Weighted Anderson clusters for the spin-½ Heisenberg chain of corner-sharing pentagons

Each cell n ∈ ℤ has spins aₙ, bₙ, cₙ and dₙ of length ½ (ħ = 1), and

H = Σₙ [aₙ·bₙ + bₙ·dₙ + dₙ·aₙ₊₁ + aₙ·cₙ + cₙ·aₙ₊₁].

Bound the ground-state energy per cell, e, by sharing each coupling among its copies in a finite cluster, equally and then optimally.

Gaps come from the printed, rounded bounds.

If the translates of K add up to H, then e is at least K's lowest level. All bounds are verified and rounded outwards. On the consecutive sites a₁, b₁, c₁, d₁, a₂ (written a₁…a₂), equal shares give

K = a₁·b₁ + b₁·d₁ + d₁·a₂ + a₁·c₁ + c₁·a₂.

The sectors of K begin at −(3 + 2√5)/4 ≈ −1.86803 for total spin ½ (5 multiplets), −0.559 for 3/2 (4) and 1.25 for 5/2 (1). So e ≥ −1.869.

On a₁…c₂, equal shares give

K = (1/2) (a₁·b₁ + a₂·b₂ + a₁·c₁ + a₂·c₂) + b₁·d₁ + d₁·a₂ + c₁·a₂.

The sectors of K begin at −1.934 for total spin ½ (14 multiplets), −1.776 for 3/2 (14), −0.803 for 5/2 (6) and 1.25 for 7/2 (1). So e ≥ −1.934.

The lowest multiplet has ⟨a₁·b₁⟩ = 0.01 and ⟨a₂·b₂⟩ = −0.38; ⟨a₁·c₁⟩ = −0.57 and ⟨a₂·c₂⟩ = −0.38. To first order, moving part of a positive coupling to a copy with a higher mean raises the level, though the joint optimum need not follow this for every copy. Optimizing and rounding gives

K = 0.85 a₁·b₁ + 0.15 a₂·b₂ + b₁·d₁ + d₁·a₂ + 0.56 a₁·c₁ + 0.44 a₂·c₂ + c₁·a₂.

The sectors of K begin at −1.8613 for total spin ½, −1.8615 for 3/2, −0.671 for 5/2 and 1.25 for 7/2. So e ≥ −1.862.

Matrix-product states of bond dimension χ give e ≤ −1.449 (χ = 2), −1.727 (χ = 4), −1.758 (χ = 8) and −1.761 (χ = 16 to 48). For 13 of the 33 clusters tried, picked by their results, the table has the lower bound with equal shares, that level's total spin, and the bound with optimized shares. A gap is the distance to −1.761 as a fraction of |e| ≈ 1.761.

cluster | spins | states | equal shares | total spin | gap | optimized | gap | time
a₁…a₂ | 5 | 32 | −1.869 | degenerate | 6.1% | −1.869 | 6.1% | 0.01 s
a₁…b₂ | 6 | 64 | −2.146 | 0 | 22% | −1.869 | 6.1% | 0.03 s
a₁…c₂ | 7 | 128 | −1.934 | ½ | 9.8% | −1.862 | 5.7% | 0.05 s
a₁…d₂ | 8 | 256 | −1.916 | 0 | 8.8% | −1.862 | 5.7% | 0.07 s
a₁…a₃ | 9 | 512 | −1.838 | ½ | 4.4% | −1.810 | 2.8% | 0.07 s
b₁…b₃ | 9 | 512 | −2.085 | ½ | 18% | −1.862 | 5.7% | 0.1 s
c₁…c₃ | 9 | 512 | −2.023 | 3/2 | 15% | −1.843 | 4.7% | 0.1 s
d₁…d₃ | 9 | 512 | −2.085 | ½ | 18% | −1.862 | 5.7% | 0.1 s
a₁…b₃ | 10 | 1024 | −1.993 | 0 | 13% | −1.810 | 2.8% | 0.1 s
a₁…c₃ | 11 | 2048 | −1.872 | ½ | 6.3% | −1.808 | 2.7% | 0.2 s
c₁…b₄ | 12 | 4096 | −2.012 | 1 | 14% | −1.808 | 2.7% | 0.6 s
a₁…a₄ | 13 | 8192 | −1.819 | ½ | 3.3% | −1.789 | 1.6% | 0.6 s
a₁…b₄ | 14 | 16384 | −1.928 | 0 | 9.5% | −1.789 | 1.6% | 2 s

So −1.789 ≤ e ≤ −1.761. The lower bound comes from the row a₁…a₄, whose shares are listed below. Optimized, a₁…a₃ already beats the −1.819 of 13 spins with equal shares. The cluster b₁…b₃, which cuts a₁·b₁, a₁·c₁ on the left and b₃·d₃, a₃·c₃ on the right, leaves an optimized gap of 0.101, which is 2.1 times the 0.049 of a₁…a₃, which cuts d₀·a₁, c₀·a₁ on the left and a₃·b₃, a₃·c₃ on the right.

On a₁…a₄, the rounded shares below, listed from left to right, prove e ≥ −1.789. At the optimum, some state of the lowest level gives all copies of a term one mean. The means are uncertified.

term | copies' means at equal shares | new shares | common mean at the optimum | trial state
aₙ·bₙ | −0.11, −0.12, −0.20 | 0.25, 0.38, 0.37 | −0.137 | −0.147
bₙ·dₙ | −0.66, −0.70, −0.66 | 0.37, 0.26, 0.37 | −0.685 | −0.688
dₙ·aₙ₊₁ | −0.20, −0.12, −0.11 | 0.37, 0.38, 0.25 | −0.137 | −0.125
aₙ·cₙ | −0.66, −0.43, −0.20 | 0.19, 0.47, 0.34 | −0.415 | −0.308
cₙ·aₙ₊₁ | −0.20, −0.43, −0.66 | 0.34, 0.47, 0.19 | −0.415 | −0.494

Periodic rings have the uncertified energies per cell −1.8371 for 2 cells (below [−1.789, −1.761]), −1.7898 for 3 (below) and −1.7759 for 4 (inside).

With coupling J on cₙ·aₙ₊₁, the cluster a₁…c₂ has these rounded best shares. The upper bounds use χ ≤ 16.

J | equal-share bound | shares of aₙ·bₙ | aₙ·cₙ | e ≥ | e ≤
0.25 | −1.804 | 0.5, 0.5 | 0.1, 0.9 | −1.733 | −1.718
0.5 | −1.813 | 0.6, 0.4 | 0.2, 0.8 | −1.737 | −1.712
1.5 | −2.182 | 0.75, 0.25 | 0.5, 0.5 | −2.155 | −2.075
2 | −2.492 | 0.6, 0.4 | 0.4, 0.6 | −2.483 | −2.415